N-representability conditions along a potential curve: starting from 8 electrons in 6 orbitals of the molecule C[Se]O

We compare three geometries.
A. The molecule CH₄OSe (SMILES C[Se]O). Bond lengths in Å: C–Se 1.95; Se–O 1.81.
B. The molecule CH₄OSe, with its Se–O bond stretched from 1.81 to 2.45 Å. Bond lengths in Å: C–Se 1.95.
C. The molecule CH₄OSe, with its Se–O bond stretched from 1.81 to 4.20 Å. Bond lengths in Å: C–Se 1.95.

We keep 8 electrons in 6 localized RHF/def2-SVP orbitals, and freeze the other 44. Filled in the mean field: 1 = σ(Se–O), 2 = s(Se), 3 = σ(C–Se), 4 = p(Se). Empty: 5 = σ*(Se–O), 6 = σ*(C–Se).

H = Σ h_pq E_pq + ½ Σ (pq|rs)(E_pq E_rs − δ_qr E_ps), where E_pq = a_p†a_q + b_p†b_q, and a and b annihilate up and down electrons. Our bounds are for this finite model, defined by these rounded integrals, with h_pq = h_qp, (pq|rs) = (qp|rs) = (rs|pq) and all others zero. Repulsion integrals under 15 were replaced by their mean field. All energies are in millihartree. H leaves out the nuclear repulsion and the frozen electrons' energy, which change with the geometry, so only the gaps can be compared between geometries. Each integral is given at A/B/C.
h11 = −3431/−2579/−1967, h22 = −3272/−3243/−3159, h33 = −3145/−3071/−2985, h44 = −2897/−2808/−2710, h55 = −2714/−2566/−2259, h66 = −2456/−2366/−2280, h12 = −170/−102/−15, h13 = −82/−24/−3, h14 = −3/−3/−1, h15 = −165/−327/−567, h16 = 21/35/0, h23 = −222/−233/−233, h25 = −148/−96/0, h26 = 82/81/82, h34 = 1/0/0, h35 = −38/0/0, h36 = 308/277/255, h56 = 18/47/8
(11|11) = 723/522/400, (11|22) = 324/284/236, (11|33) = 297/252/204, (11|44) = 330/273/218, (11|55) = 516/425/348, (11|66) = 302/246/197, (22|22) = 525/518/511, (22|33) = 334/338/338, (22|44) = 427/429/429, (22|55) = 383/360/315, (22|66) = 341/341/342, (33|33) = 571/564/562, (33|44) = 352/354/353, (33|55) = 322/302/265, (33|66) = 485/483/483, (44|44) = 432/432/431, (44|55) = 356/328/284, (44|66) = 336/333/333, (55|55) = 453/410/345, (55|66) = 319/291/254, (66|66) = 460/465/467
(12|12) = 15/23/31, (15|15) = 135/157/211, (23|23) = 21/23/23, (24|24) = 87/89/89, (25|25) = 58/59/56, (26|26) = 41/42/44, (34|34) = 21/21/21, (36|36) = 120/121/121, (45|45) = 21/18/15, (46|46) = 18/17/17, (56|56) = 19/15/0
(11|12) = 29/26/0, (11|13) = 15/0/0, (11|15) = −140/−124/−130, (11|16) = 23/0/0, (11|25) = 74/48/0, (11|35) = 19/0/0, (11|36) = −54/−37/−26, (11|56) = −45/−23/0, (22|15) = 68/96/141, (22|26) = 24/26/27, (22|36) = −80/−82/−84, (22|56) = 18/0/0, (33|15) = 45/69/108, (33|16) = −22/−17/0, (33|23) = 39/41/42, (33|26) = −61/−62/−62, (33|36) = 45/45/46, (44|15) = 53/78/120, (44|23) = 18/18/17, (44|36) = −65/−64/−64, (55|15) = −46/−37/−32, (55|25) = 30/22/0, (55|36) = −58/−50/−39, (55|56) = −17/0/0, (66|15) = 36/62/100, (66|16) = −17/−15/0, (66|23) = 18/19/18, (66|26) = −38/−38/−38, (66|36) = 52/60/62
(12|25) = 27/36/41, (15|16) = −23/−16/0, (15|36) = −15/−20/−26, (15|56) = 18/0/0, (23|26) = −26/−28/−29, (24|34) = 19/19/18, (24|46) = −17/−16/−15, (34|46) = −18/−17/−17

We want one set of conditions that bounds the energy E of the lowest singlet well at all three geometries. Which are needed where? The variational 2-RDM (two-electron reduced density matrix) lower bound, or bootstrap, is a semidefinite program. Its unknowns are the one- and two-body moments (expectation values), and it minimizes ⟨H⟩ under conditions that the true state meets. The moments that it finds, the minimizer, need not be those of any state. They can be taken real, and averaged over spin rotations. We start with the sum rules ⟨N⟩ = 8, ⟨E_pq N⟩ = 8⟨E_pq⟩ and ⟨S²⟩ = 0, and with ⟨O†O⟩ ≥ 0 for every O that removes two electrons (the P condition), adds two (Q) or moves one (G). At each step we try further conditions, going on to larger ones, up to a limit, if none gains much. We shortlist them by their results, and from that list keep the cheapest that lowers the largest gap at least nine tenths as much as the best.

For orbital 1, say, α1 = a1†a1, β1 = b1†b1, α1′ = 1 − α1, n1 = E11, m1 = 2 − n1, q1 = n1 − 1, S1 is its spin, and z1 and s1 project on zero and single occupation. Numbers are computed in floating point unless they are called proved. Proved bounds are rounded outwards. Unproved energies and gains can be off by 1 in their last digit, as we round them so that they add up. Working uses the printed numbers, an expectation value given without working uses the unrounded moments, and a 0 may be a small number rounded.

The upper bounds come from trial states. Their main configurations are given as the number of electrons in each orbital, with their weights rounded down.
At A, the lowest singlet eigenvector is at −15301.752, with 222200 97.4%, 220202 1.0%, 022220 0.90%, 202220 0.17%, 112220 0.07%, 222020 0.06%.
At B, the lowest singlet eigenvector is at −14026.401, with 222200 88.1%, 022220 8.5%, 220202 0.97%, 122210 0.69%, 112220 0.60%, 022211 0.25%.
At C, the lowest singlet eigenvector is at −13153.158, with 222200 53.6%, 022220 40.3%, 122210 4.2%, 220202 0.60%, 020222 0.45%, 112220 0.08%.

Step 1. P, Q and G leave gaps of 1.000, 1.343 and 0.493.

We look at A. We show a few of the moments, rounded, in units of 10⁻⁴. We mostly pick ones that differ a lot from the trial state's, or that a test below depends on.
moment | meaning | trial state | minimizer
m1m3 | holes in σ(Se–O) times holes in σ(C–Se) | 8 | 269
m1n6 | holes in σ(Se–O) times electrons in σ*(C–Se) | 18 | 306
m2m3 | holes in s(Se) times holes in σ(C–Se) | 7 | 62
m3n5 | holes in σ(C–Se) times electrons in σ*(Se–O) | 10 | 333
n5n6 | electrons in σ*(Se–O) times electrons in σ*(C–Se) | 14 | 372
E51² | a pair from σ(Se–O) to σ*(Se–O) | −1907 | −1941
E63² | a pair from σ(C–Se) to σ*(C–Se) | −2007 | −2044
Against the trial state, the minimizer changes the terms of H that move no electrons by +1.57. Among the others, it saves most on moving a pair from σ(Se–O) to σ*(Se–O) (−0.46), then a pair from σ(C–Se) to σ*(C–Se) (−0.45), then a pair from s(Se) to σ*(C–Se) (−0.32).
With K = n5 + n6 electrons excited, ⟨K(K − 1)⟩/⟨K⟩ would be 1 for double excitations alone. It is 1.02 in the trial state and 2.35 in the minimizer, whose excitations come in larger bunches.

To find the numbered tests, we scan thousands of simple inequalities at the minimizer, and pick a few that it breaks, favouring short ones with a large estimated gain.

Erdahl's T2 condition is ⟨O†O + OO†⟩ ≥ 0 for any sum O of products of a creator followed by two annihilators. The three-body terms cancel.
(1) This tests the amplitude for moving a pair from σ(Se–O) to σ*(Se–O) with the T2 operators u = b5†a1a6, v = b6†a1a5 and w = b1†a5a6, writing (u,v) for ⟨u†v + vu†⟩.
(u,u) = ⟨α1β5′α6 + α1′β5α6′⟩ = ⟨α6 + α1′β5 − α1′α6 − β5α6⟩ = 127 + 106 − 77 − 94 = 62
(v,v) = ⟨α1α5β6′ + α1′α5′β6⟩ = ⟨α5 − α1′α5 + α1′β6 − α5β6⟩ = 142 − 109 + 76 − 94 = 15
(w,w) = ⟨β1′α5α6 + β1α5′α6′⟩ = ⟨1 − β1′ − α5 − α6 + β1′α5 + β1′α6 + α5α6⟩ = 10000 − 110 − 142 − 127 + 106 + 76 + 92 = 9895
(u,v) = ⟨−a6†b6†b5a5⟩ = −11
(u,w) = ⟨−a5†b5†b1a1⟩ = 970
(v,w) = ⟨a6†b6†b1a1⟩ = 37
For O = 10u + 3v − w, (O,O) = 100(62) + 9(15) + 9895 + 60(−11) − 20(970) − 6(37) = −4052, which is impossible. The trial state gives 11025.

We look at B.
moment | meaning | trial state | minimizer
z4 | p(Se) empty | 12 | 19
m3n5 | holes in σ(C–Se) times electrons in σ*(Se–O) | 63 | 415
n5n6 | electrons in σ*(Se–O) times electrons in σ*(C–Se) | 89 | 496
S3·S4 | spin correlation of σ(C–Se) and p(Se) | 0 | 5
E51E63 | electrons from σ(Se–O) to σ*(Se–O) and from σ(C–Se) to σ*(C–Se) | 451 | 598
Against the trial state, the minimizer changes the terms of H that move no electrons by +1.78. Among the others, it saves most on moving two electrons from σ(Se–O) and σ(C–Se) to σ*(Se–O) and σ*(C–Se) (−0.59), then a pair from σ(C–Se) to σ*(C–Se) (−0.58), then a pair from s(Se) to σ*(C–Se) (−0.48).
⟨K(K − 1)⟩/⟨K⟩ is 1.34, against 1.01 in the trial state.

(2) The spin of p(Se) can't pair fully with σ(Se–O) and σ*(Se–O) at once. They have spin j ≤ 1, and its product with a spin ½ is at least −(j + 1)/2. So S4·(S1 + S5) ≥ −s4.
⟨s4 + S1·S4 + S4·S5⟩ = 7 + (−4) + (−6) = −3, which is impossible. The trial state gives 0.1.

(3) The spin of σ(C–Se) can couple to p(Se) only while that holds one electron, and S3·S4 is −¾ in a singlet and ¼ in a triplet. So S3·S4 ≤ ¼ s4.
⟨¼ s4 − S3·S4⟩ = ¼(7) − 5 = −3.25, which is impossible. The trial state gives 0.1.

We look at C.
moment | meaning | trial state | minimizer
z4 | p(Se) empty | 9 | 16
m3q5 | holes in σ(C–Se) times excess electrons in σ*(Se–O) | −29 | 95
q5n6 | excess electrons in σ*(Se–O) times electrons in σ*(C–Se) | −34 | 106
S1·S4 | spin correlation of σ(Se–O) and p(Se) | −5 | −26
E51E63 | electrons from σ(Se–O) to σ*(Se–O) and from σ(C–Se) to σ*(C–Se) | 79 | 284
Against the trial state, the minimizer changes the terms of H that move no electrons by −0.10. Among the others, it saves most on moving two electrons from σ(Se–O) and σ(C–Se) to σ*(Se–O) and σ*(C–Se) (−1.06), then a pair from s(Se) to σ*(Se–O) (−0.49), then an electron from σ(C–Se) to σ*(C–Se) (−0.34).

(4) This tests the amplitude for moving an electron from σ(Se–O) to σ*(Se–O) with the T2 operators u = b4†a1a4 and v = b4†a4a5.
(u,u) = ⟨α1α4β4′ + α1′α4′β4⟩ = ⟨α4′ − α1α4′ + α1β4′ − α4′β4′⟩ = 41 − 39 + 22 − 16 = 8
(v,v) = ⟨α4β4′α5 + α4′β4α5′⟩ = ⟨α4′ − α4′β4′ − α4′α5 + β4′α5⟩ = 41 − 16 − 40 + 29 = 14
(u,v) = ⟨a5†a1α4′ − a5†a1β4′⟩ = 1 − 15 = −14
For O = 4u + 3v, (O,O) = 16(8) + 9(14) + 24(−14) = −82, which is impossible. The trial state gives 0.4.

T1 is like T2, but for products of three annihilators. T2′ extends T2 by letting each of its two squares add its own single annihilators, on any of the same orbitals, to O. Braces limit O to some orbitals. Three sets in braces give the orbitals for each of O's three factors. Doublet or quartet limits O to that spin. We can ask that a few orbitals have a positive reduced density matrix, with only the electron numbers and spins that the other orbitals can complete. Its higher moments are new unknowns, shared with any other condition on those orbitals.
A condition's cost is its number of Lagrange multipliers: one for an equation or inequality, and r(r + 1)/2 for each spin block with r rows, which makes 2034 for P, Q and G. Its gain is the rise in the bound when we add it and solve again.
To search for good orbitals for a type of condition, we estimate the gains of many choices at one geometry, solve with up to three of the most promising, and list the best at that geometry. Other candidates may just take the orbitals of a numbered test. In all we solve with 32 conditions, and list 15. From a long list like this one we also drop some at random, but never the best of all at that geometry.
condition | cost | gain at A | gain at B | gain at C | largest gap
(2) alone | 1 | 0.000 | 0.018 | 0.000 | 1.325
(3) alone | 1 | 0.000 | 0.011 | 0.000 | 1.332
(4) with any coefficients | 3 | 0.001 | 0.025 | 0.031 | 1.318
(1) with any coefficients | 6 | 0.049 | 0.010 | 0.000 | 1.333
density matrix of {3,4} | 15 | 0.000 | 0.011 | 0.000 | 1.332
T2 on {4,5} | 39 | 0.000 | 0.001 | 0.000 | 1.342
(2) for every choice of orbitals | 60 | 0.000 | 0.018 | 0.000 | 1.325
doublet T2 on {1,5,6}†{3}{5,6} | 78 | 0.000 | 0.008 | 0.002 | 1.335
T1 on {6}{1,3,5}{1,3,5,6} | 84 | 0.033 | 0.040 | 0.009 | 1.303
(1) for every choice of orbitals | 120 | 0.046 | 0.000 | 0.000 | 1.343
doublet T2 on {1,3,5,6}†{6}{1,2,3} | 300 | 0.150 | 0.000 | 0.013 | 1.343
T2′ on {3,5,6} | 606 | 0.265 | 0.110 | 0.009 | 1.233
T2 on {1,5,6}†{5,6}{1,3,5,6} | 786 | 0.316 | 0.246 | 0.029 | 1.097
T1 on {1,2,3,5,6} | 875 | 0.483 | 0.466 | 0.023 | 0.877
doublet T2 on {1,5,6}†{1,3,6}{1,5,6} | 903 | 0.304 | 0.250 | 0.033 | 1.093
We keep T1 on {1,2,3,5,6}, and the gaps become 0.517, 0.877 and 0.470.

Step 2. The largest gap is at B. The unit is now 10⁻⁵.
moment | meaning | trial state | minimizer
z4 | p(Se) empty | 120 | 241
m3n5 | holes in σ(C–Se) times electrons in σ*(Se–O) | 626 | 1933
n5n6 | electrons in σ*(Se–O) times electrons in σ*(C–Se) | 890 | 2493
S1·S4 | spin correlation of σ(Se–O) and p(Se) | −3 | −61
E51E63 | electrons from σ(Se–O) to σ*(Se–O) and from σ(C–Se) to σ*(C–Se) | 4506 | 5913

(5) W = 3 S1·S4 + 2 S4·S5 vanishes unless p(Se) has an unpaired electron. If only orbital 1 has one too, W ≥ −9/4, and if only 5 has, W ≥ −3/2. If both have, W is 5/4 in the quartet and −5/4 ± ½√7 in the doublets. So, rounding down, W ≥ −(21/8) s4.
⟨(21/8) s4 + 3 S1·S4 + 2 S4·S5⟩ = (21/8)(77) + 3(−61) + 2(−42) ≈ −65, which is impossible. The trial state gives 2.6.

(6) This tests the amplitude for moving an electron from σ(Se–O) to σ*(C–Se) with the T2 operators u = b4†a1a4, v = b4†a4a5 and w = b4†a4a6.
(u,u) = ⟨α1α4β4′ + α1′α4′β4⟩ = ⟨β4′ + α1′α4′ − α1′β4′ − α4′β4′⟩ = 279 + 15 − 56 − 241 = −3, which is already impossible
(v,v) = ⟨α4β4′α5 + α4′β4α5′⟩ = ⟨α4′ − α4′β4′ − α4′α5 + β4′α5⟩ = 279 − 241 − 242 + 214 = 10
(w,w) = ⟨α4β4′α6 + α4′β4α6′⟩ = ⟨α4′ − α4′β4′ − α4′α6 + β4′α6⟩ = 279 − 241 − 174 + 176 = 40
(u,v) = ⟨a5†a1α4′ − a5†a1β4′⟩ = 23 − 47 = −24
(u,w) = ⟨a6†a1α4′ − a6†a1β4′⟩ = −10 − 31 = −41
(v,w) = ⟨−a6†a5α4′ + a6†a5β4′⟩ = −19 + 2 = −17
For O = 2u + v + w, (O,O) = 4(−3) + 10 + 40 + 4(−24) + 4(−41) + 2(−17) = −256, which is impossible. The trial state gives 2.9.

We solve with 31 conditions, and list 12.
condition | cost | gain at A | gain at B | gain at C | largest gap
(5) alone | 1 | 0.001 | 0.014 | 0.000 | 0.863
(6) with any coefficients | 6 | 0.009 | 0.027 | 0.028 | 0.850
T2 on {4,6} | 39 | 0.001 | 0.000 | 0.000 | 0.877
T2′ on {4}†{4}{1,5} | 58 | 0.001 | 0.013 | 0.027 | 0.864
(5) for every choice of orbitals | 120 | 0.001 | 0.014 | 0.000 | 0.863
doublet T2 on {1,4}†{1,4,5}{1,4,5} | 171 | 0.000 | 0.000 | 0.047 | 0.877
density matrices of {1,2,5}, {1,4,5} and {1,4,6} | 273 | 0.039 | 0.113 | 0.213 | 0.764
density matrix of {1,3,5,6} | 507 | 0.356 | 0.453 | 0.143 | 0.424
T1 on {2,3,4,5,6} | 875 | 0.034 | 0.133 | 0.146 | 0.744
doublet T2 on {1,5,6}†{1,3,5}{3,5,6} | 903 | 0.054 | 0.044 | 0.009 | 0.833
quartet T2 on {2,3,4,5,6}†{1,3,5,6}{2,3,5,6} | 1275 | 0.226 | 0.324 | 0.270 | 0.553
T2′ on {1,3,5,6}†{1,5}{1,3,6} | 1588 | 0.126 | 0.148 | 0.023 | 0.729
We keep the density matrix of {1,3,5,6}, and the gaps become 0.161, 0.424 and 0.327.

Step 3. The largest gap is at B. The unit is now 10⁻⁴.
moment | meaning | trial state | minimizer
m4 | holes in p(Se) | 24 | 35
z4 | p(Se) empty | 12 | 16
n5n6 | electrons in σ*(Se–O) times electrons in σ*(C–Se) | 89 | 123
E51 | an electron from σ(Se–O) to σ*(Se–O) | 782 | 788
E51m4 | an electron from σ(Se–O) to σ*(Se–O), times holes in p(Se) | 1 | 8

(7) This tests the amplitude for moving an electron from σ(Se–O) to σ*(Se–O) with the T2 operators u = b4†a1a4, v = b4†a4a5 and w = b4†a4a6.
(u,u) = ⟨α1α4β4′ + α1′α4′β4⟩ = ⟨β4′ + α1′α4′ − α1′β4′ − α4′β4′⟩ = 18 + 1 − 2 − 16 = 1
(v,v) = ⟨α4β4′α5 + α4′β4α5′⟩ = ⟨α4′ − α4′β4′ − α4′α5 + β4′α5⟩ = 18 − 16 − 16 + 14 = 0
(w,w) = ⟨α4β4′α6 + α4′β4α6′⟩ = ⟨α4′ − α4′β4′ − α4′α6 + β4′α6⟩ = 18 − 16 − 6 + 6 = 2
(u,v) = ⟨a5†a1α4′ − a5†a1β4′⟩ = 1 − 3 = −2
(u,w) = ⟨a6†a1α4′ − a6†a1β4′⟩ = −2 − 0 = −2
(v,w) = ⟨−a6†a5α4′ + a6†a5β4′⟩ = −1 + 0 = −1
For O = 2u + 2v + w, (O,O) = 4(1) + 4(0) + 2 + 8(−2) + 4(−2) + 4(−1) = −22, which is impossible. The trial state gives 0.5.

(8) W = 3 S4·S5 − 5 S3·S4 vanishes unless p(Se) has an unpaired electron. If only orbital 5 has one too, W ≥ −9/4, and if only 3 has, W ≥ −5/4. If both have, W is −½ in the quartet and −3 or 4 in the doublets. So W ≥ −3 s4.
⟨3 s4 + 3 S4·S5 − 5 S3·S4⟩ = 3(4) + 3(−3) − 5(2) = −7, which is impossible. The trial state gives 1.2.

We solve with 11 conditions, and list 7.
condition | cost | gain at A | gain at B | gain at C | largest gap
(7) with any coefficients | 6 | 0.003 | 0.013 | 0.007 | 0.411
T2 on {4}†{4}{1,5,6} | 27 | 0.003 | 0.013 | 0.007 | 0.411
density matrix of {3,4,5} | 91 | 0.000 | 0.008 | 0.003 | 0.416
quartet T1 | 210 | 0.000 | 0.000 | 0.000 | 0.424
T2 on {1,2,5} | 423 | 0.000 | 0.048 | 0.066 | 0.376
density matrices of {1,2,4,5} and {1,3,4,5} | 1014 | 0.037 | 0.210 | 0.248 | 0.214
T2′ on {1,2,3,5}†{2,5}{1,2,5,6} | 1921 | 0.032 | 0.129 | 0.066 | 0.295
We keep the density matrices of {1,2,4,5} and {1,3,4,5}, and the gaps become 0.124, 0.214 and 0.079.

Step 4. The largest gap is at B. The unit is now 10⁻⁵.
moment | meaning | trial state | minimizer
m2m3 | holes in s(Se) times holes in σ(C–Se) | 95 | 183
m3n5 | holes in σ(C–Se) times electrons in σ*(Se–O) | 626 | 769
n5n6 | electrons in σ*(Se–O) times electrons in σ*(C–Se) | 890 | 1076
E63 | an electron from σ(C–Se) to σ*(C–Se) | 1799 | 1785
E64² | a pair from p(Se) to σ*(C–Se) | −2933 | −3596

We solve with 12 conditions, and list 7.
condition | cost | gain at A | gain at B | gain at C | largest gap
quartet T1 | 210 | 0.000 | 0.000 | 0.000 | 0.214
T2 on {1,2,3} | 423 | 0.000 | 0.003 | 0.000 | 0.211
T2′ on {2,6}†{2,6}{1,3,6} | 520 | 0.006 | 0.009 | 0.005 | 0.205
doublet T2 on {1,2,3}†{1,2,3}{1,2,3,5,6} | 2016 | 0.000 | 0.015 | 0.002 | 0.199
all of T1 | 2695 | 0.043 | 0.081 | 0.038 | 0.133
T2′ on {1,2,3,6} | 2928 | 0.020 | 0.060 | 0.028 | 0.154
T2′ on {2,3,6}†{1,2,3,6}{1,2,3,5,6} | 3868 | 0.027 | 0.101 | 0.032 | 0.113
We keep T2′ on {2,3,6}†{1,2,3,6}{1,2,3,5,6}, and the gaps become 0.097, 0.113 and 0.047.

The non-parallelity error, the largest gap less the smallest, has gone from 0.850 to 0.066. For comparison, P, Q and G would leave 0.363, 0.541 and 0.196 with all of T1 at a cost of 2695, or 0.003, 0.009 and 0.005 with all of T2′ at a cost of 30201.

For the conditions that we kept, the Lagrange multipliers write H as a constant plus terms with nonnegative expectation values (a sum-of-squares certificate, too long to print). Rounding them and the trial states, checking in exact arithmetic and rounding the result outwards proves −15301.849 ≤ E(A) ≤ −15301.752, −14026.515 ≤ E(B) ≤ −14026.401 and −13153.205 ≤ E(C) ≤ −13153.157.
Evaluating the certificate in the trial state shows where the remaining gap at B is, rounded so as to add up: 0.023 in P, 0.014 in Q, 0.014 in G, 0.001 in T1 on {1,2,3,5,6}, 0.011 in the density matrix of {1,3,5,6}, 0.020 in the density matrices of {1,2,4,5} and {1,3,4,5} and 0.030 in T2′ on {2,3,6}†{1,2,3,6}{1,2,3,5,6}.